The Neumann gap of a polyomino of 26 squares

· · A · · B · · ·
· · C · · D · · ·
· · E · · F G H I
· · J K L M · · ·
· · · · N · · · ·
· · O · P Q R · ·
· S T U V · · · ·
W X · · Y · · · ·
· · · · Z · · · ·

With ∂ψ/∂n = 0 on the boundary of these 26 unit squares, the continuum −∇² has λ₁ = 0. Bound λ₂. Does the Payne–Weinberger bound for convex regions survive?

Bounds are rounded outwards (lower ones down, upper ones up). Widths and ratios come from the printed bounds.

Let m be the mean of ψ on a square. Over adjacent pairs, Σ(m − m′)² ≤ ∫|∇ψ|², and the variance within the squares is at most ∫|∇ψ|²/π². Adding the variances between and within them gives 1/λ₂ ≤ 1/a + 1/π², where a is the gap of the squares' graph Laplacian.

The graph is a tree. Join every pair of squares by its path. By Cauchy–Schwarz, 26/a is at most the largest total length of the paths through one link.

link | smaller side | sizes | each side's summed distances to it | total length
LN | ABCDEFGHIJKLM | 13, 13 | 37, 45 | 13×13 + 13×37 + 13×45 = 1235
NP | OPQRSTUVWXYZ | 12, 14 | 33, 50 | 12×14 + 14×33 + 12×50 = 1230
PV | OSTUVWXYZ | 9, 17 | 21, 67 | 9×17 + 17×21 + 9×67 = 1113
LM | BDFGHIM | 7, 19 | 15, 73 | 7×19 + 19×15 + 7×73 = 929
UV | OSTUWX | 6, 20 | 12, 87 | 6×20 + 20×12 + 6×87 = 882
FM | BDFGHI | 6, 20 | 9, 92 | 6×20 + 20×9 + 6×92 = 852
TU | OSTWX | 5, 21 | 7, 107 | 5×21 + 21×7 + 5×107 = 787
KL | ACEJK | 5, 21 | 10, 80 | 5×21 + 21×10 + 5×80 = 715
JK | ACEJ | 4, 22 | 6, 101 | 4×22 + 22×6 + 4×101 = 624
ST | SWX | 3, 23 | 3, 129 | 3×23 + 23×3 + 3×129 = 525
EJ | ACE | 3, 23 | 3, 123 | 3×23 + 23×3 + 3×123 = 507
FG | GHI | 3, 23 | 3, 115 | 3×23 + 23×3 + 3×115 = 483
SX | WX | 2, 24 | 1, 152 | 2×24 + 24×1 + 2×152 = 376
CE | AC | 2, 24 | 1, 146 | 2×24 + 24×1 + 2×146 = 364
GH | HI | 2, 24 | 1, 138 | 2×24 + 24×1 + 2×138 = 348
DF | BD | 2, 24 | 1, 118 | 2×24 + 24×1 + 2×118 = 308
VY | YZ | 2, 24 | 1, 102 | 2×24 + 24×1 + 2×102 = 276
PQ | QR | 2, 24 | 1, 94 | 2×24 + 24×1 + 2×94 = 260
WX | W | 1, 25 | 0, 176 | 25 + 176 = 201
AC | A | 1, 25 | 0, 170 | 25 + 170 = 195
HI | I | 1, 25 | 0, 162 | 25 + 162 = 187
BD | B | 1, 25 | 0, 142 | 25 + 142 = 167
OT | O | 1, 25 | 0, 134 | 25 + 134 = 159
YZ | Z | 1, 25 | 0, 126 | 25 + 126 = 151
QR | R | 1, 25 | 0, 118 | 25 + 118 = 143

So a ≥ 2/95 and λ₂ ≥ 0.0210. The Laplacian has the diagonal (1, 1, 2, 2, 2, 3, 2, 2, 1, 2, 2, 3, 2, 2, 1, 3, 2, 1, 2, 3, 2, 3, 1, 2, 2, 1). With 0.0354 taken off it, the pivots are 0.965, 0.965, 0.928, 0.928, 0.887, 1.89, 1.43, 1.27, 0.176, 0.837, 0.770, 1.67, 0.047, −6.23, 0.965, 3.13, 1.64, 0.357, 1.96, 1.42, 1.26, 1.68, 0.965, 0.086, 1.04, 0.00018. Only N's is negative, so a > 0.0354 and λ₂ ≥ 0.0352. From above, try a bilinear ψ with these corner values:

  ·   · −14 −14   · −15 −15   ·   ·   ·
  ·   · −14 −14   · −15 −15   ·   ·   ·
  ·   · −13 −13   · −14 −14 −15 −16 −17
  ·   · −12 −11  −9 −10 −12 −15 −16 −17
  ·   · −11 −10  −7  −7 −10   ·   ·   ·
  ·   ·  19  19   1   3   5   5   ·   ·
  ·  21  20  17  10   7   5   5   ·   ·
 23  22  21  16  12  12   ·   ·   ·   ·
 23  23  22   ·  13  13   ·   ·   ·   ·
  ·   ·   ·   ·  13  13   ·   ·   ·   ·

Summed from A to Z, ∫|∇ψ|² = (0 + 0 + 6 + 6 + 16 + 64 + 34 + 6 + 6 + 12 + 52 + 40 + 76 + 496 + 24 + 280 + 40 + 0 + 12 + 100 + 192 + 96 + 4 + 12 + 6 + 0)/6 = 790/3, ∫ψ² = (7056 + 8100 + 6564 + 7572 + 5410 + 5656 + 7072 + 8652 + 9804 + 4362 + 3106 + 2470 + 3460 + 472 + 12666 + 1126 + 916 + 900 + 15882 + 12370 + 6900 + 3828 + 18634 + 17430 + 5628 + 6084)/36 = 45530/9 and ∫ψ = −3/4. Without its mean, ψ gives λ₂ ≤ 0.0521. On triangles of diameter h, Crouzeix–Raviart elements with Liu's correction, and conforming linear ones, give these lower and upper bounds:

h | edges | lower | upper | width/upper | time
1 | 183 | 0.0396 | 0.0524 | 24% | 10 ms
1/2 | 678 | 0.0428 | 0.0481 | 11% | 20 ms
1/4 | 2604 | 0.0442 | 0.0464 | 4.7% | 40 ms
1/8 | 10200 | 0.04485 | 0.04569 | 1.8% | 0.5 s (also bounding λ₃ to λ₆)

The farthest corners are 9 apart across and 6 in height. For a convex region, Payne and Weinberger would give λ₂ ≥ π²/117 ≥ 0.0843. Here that is false: it is 1.85 times the upper bound 0.04569, and the bilinear trial state already refutes it.